Weighted Anderson clusters for the spin-(1, 1, ½) Heisenberg chain of edge-sharing pentagons

Each cell n ∈ ℤ has spins aₙ, bₙ and cₙ of lengths 1, 1 and ½ (ħ = 1), and

H = Σₙ [aₙ·bₙ₊₁ + 0.25 (bₙ·cₙ + cₙ·aₙ₊₁) − 1.5 aₙ·bₙ].

Bound the ground-state energy per cell, e, by sharing each coupling among its copies in a finite cluster, equally and then optimally.

Gaps come from the printed, rounded bounds.

If the translates of K add up to H, then e is at least K's lowest level. All bounds are verified and rounded outwards. On the consecutive sites a₁, b₁, c₁, a₂, b₂ (written a₁…b₂), equal shares give

K = a₁·b₂ + (1/4) (b₁·c₁ + c₁·a₂) − (3/4) (a₁·b₁ + a₂·b₂).

The sectors of K begin at −3.1941 for total spin ½ (9 multiplets), −3.009 for 3/2 (12), −2.514 for 5/2 (9), −1.763 for 7/2 (4) and −0.25 for 9/2 (1). The lowest is a root of 256λ³ + 64λ² − 2196λ + 675. So e ≥ −3.195.

On c₁…c₃, equal shares give

K = a₂·b₃ + (1/8) (b₂·c₂ + b₃·c₃ + c₁·a₂ + c₂·a₃) − (3/4) (a₂·b₂ + a₃·b₃).

The lowest sectors of K begin at −3.212 for total spin ½ (30 multiplets), −3.141 for 3/2 (42), −2.947 for 5/2 (34) and −2.594 for 7/2 (18). So e ≥ −3.212.

The lowest multiplet has ⟨b₂·c₂⟩ = −0.10 and ⟨b₃·c₃⟩ = −0.54; ⟨c₁·a₂⟩ = −0.54 and ⟨c₂·a₃⟩ = −0.10. To first order, moving part of a positive coupling to a copy with a higher mean raises the level. Optimizing and rounding gives

K = a₂·b₃ + 0.2 b₂·c₂ + 0.05 b₃·c₃ + 0.05 c₁·a₂ + 0.2 c₂·a₃ − 0.75 a₂·b₂ − 0.75 a₃·b₃.

The lowest sectors of K begin at −3.174 for total spin ½, −3.154 for 3/2, −2.940 for 5/2 and −2.542 for 7/2. So e ≥ −3.174.

Matrix-product states of bond dimension χ give e ≤ −2.672 (χ = 2), −2.854 (χ = 4), −2.914 (χ = 8), −2.937 (χ = 16), −2.948 (χ = 32) and −2.950 (χ = 48). For 8 of the 13 clusters tried, picked by their results, the table has the lower bound with equal shares, that level's total spin, and the bound with optimized shares. A gap is the distance to −2.950 as a fraction of |e| ≈ 2.950.

cluster | spins | states | equal shares | total spin | gap | optimized | gap | time
a₁…b₂ | 5 | 162 | −3.195 | ½ | 8.3% | −3.195 | 8.3% | 0.02 s
a₁…c₂ | 6 | 324 | −3.248 | 1 | 10% | −3.189 | 8.1% | 0.04 s
c₁…c₃ | 7 | 648 | −3.212 | ½ | 8.9% | −3.174 | 7.6% | 0.03 s
b₁…c₃ | 8 | 1944 | −3.258 | 3/2 | 10% | −3.174 | 7.6% | 0.1 s
c₁…a₄ | 8 | 1944 | −3.258 | 3/2 | 10% | −3.174 | 7.6% | 0.2 s
a₁…b₃ | 8 | 2916 | −3.100 | 1 | 5.1% | −3.016 | 2.2% | 0.1 s
a₁…c₃ | 9 | 5832 | −3.118 | ½ | 5.7% | −3.016 | 2.2% | 0.2 s
c₁…c₄ | 10 | 11664 | −3.139 | 0 | 6.4% | −3.016 | 2.2% | 5 s

So −3.016 ≤ e ≤ −2.950. The lower bound comes from the row a₁…b₃, whose shares are listed below. The cluster b₁…c₃, which cuts a₀·b₁, a₁·b₂, a₁·b₁ on the left and a₃·b₄, c₃·a₄ on the right, leaves an optimized gap of 0.224, which is 3.4 times the 0.066 of a₁…b₃, which cuts a₀·b₁, c₀·a₁ on the left and a₃·b₄, b₃·c₃ on the right. On a₁…b₃ optimizing gains 0.084. With the rest kept equal, reweighting aₙ·bₙ₊₁ alone recovers under 0.1% of the unrounded gain; bₙ·cₙ and cₙ·aₙ₊₁ alone, 76%; aₙ·bₙ alone, 16% (separate gains need not add up).

On a₁…b₃, the rounded shares below, listed from left to right, prove e ≥ −3.016. At the optimum, some state of the lowest level gives all copies of a term one mean. The means are uncertified.

term | copies' means at equal shares | new shares | common mean at the optimum | trial state
aₙ·bₙ₊₁ | −1.65, −1.65 | 0.5, 0.5 | −1.586 | −1.558
bₙ·cₙ | −0.90, 0.16 | 0.09, 0.16 | −0.256 | −0.191
cₙ·aₙ₊₁ | 0.16, −0.90 | 0.16, 0.09 | −0.256 | −0.191
aₙ·bₙ | 0.89, 0.76, 0.89 | −0.35, −0.8, −0.35 | 0.867 | 0.865

With coupling J on aₙ·bₙ, the cluster c₁…c₃ has these rounded best shares. The upper bounds use χ ≤ 16.

J | equal-share bound | shares of bₙ·cₙ | cₙ·aₙ₊₁ | aₙ·bₙ | e ≥ | e ≤
−0.375 | −2.310 | 0.07, 0.18 | 0.18, 0.07 | −0.1875, −0.1875 | −2.302 | −2.165
−0.75 | −2.558 | 0.15, 0.1 | 0.1, 0.15 | −0.375, −0.375 | −2.556 | −2.363
−2.25 | −3.928 | 0.22, 0.03 | 0.02, 0.23 | −1.125, −1.125 | −3.864 | −3.617
−3 | −4.659 | 0.25, 0 | 0, 0.25 | −1.5, −1.5 | −4.570 | −4.330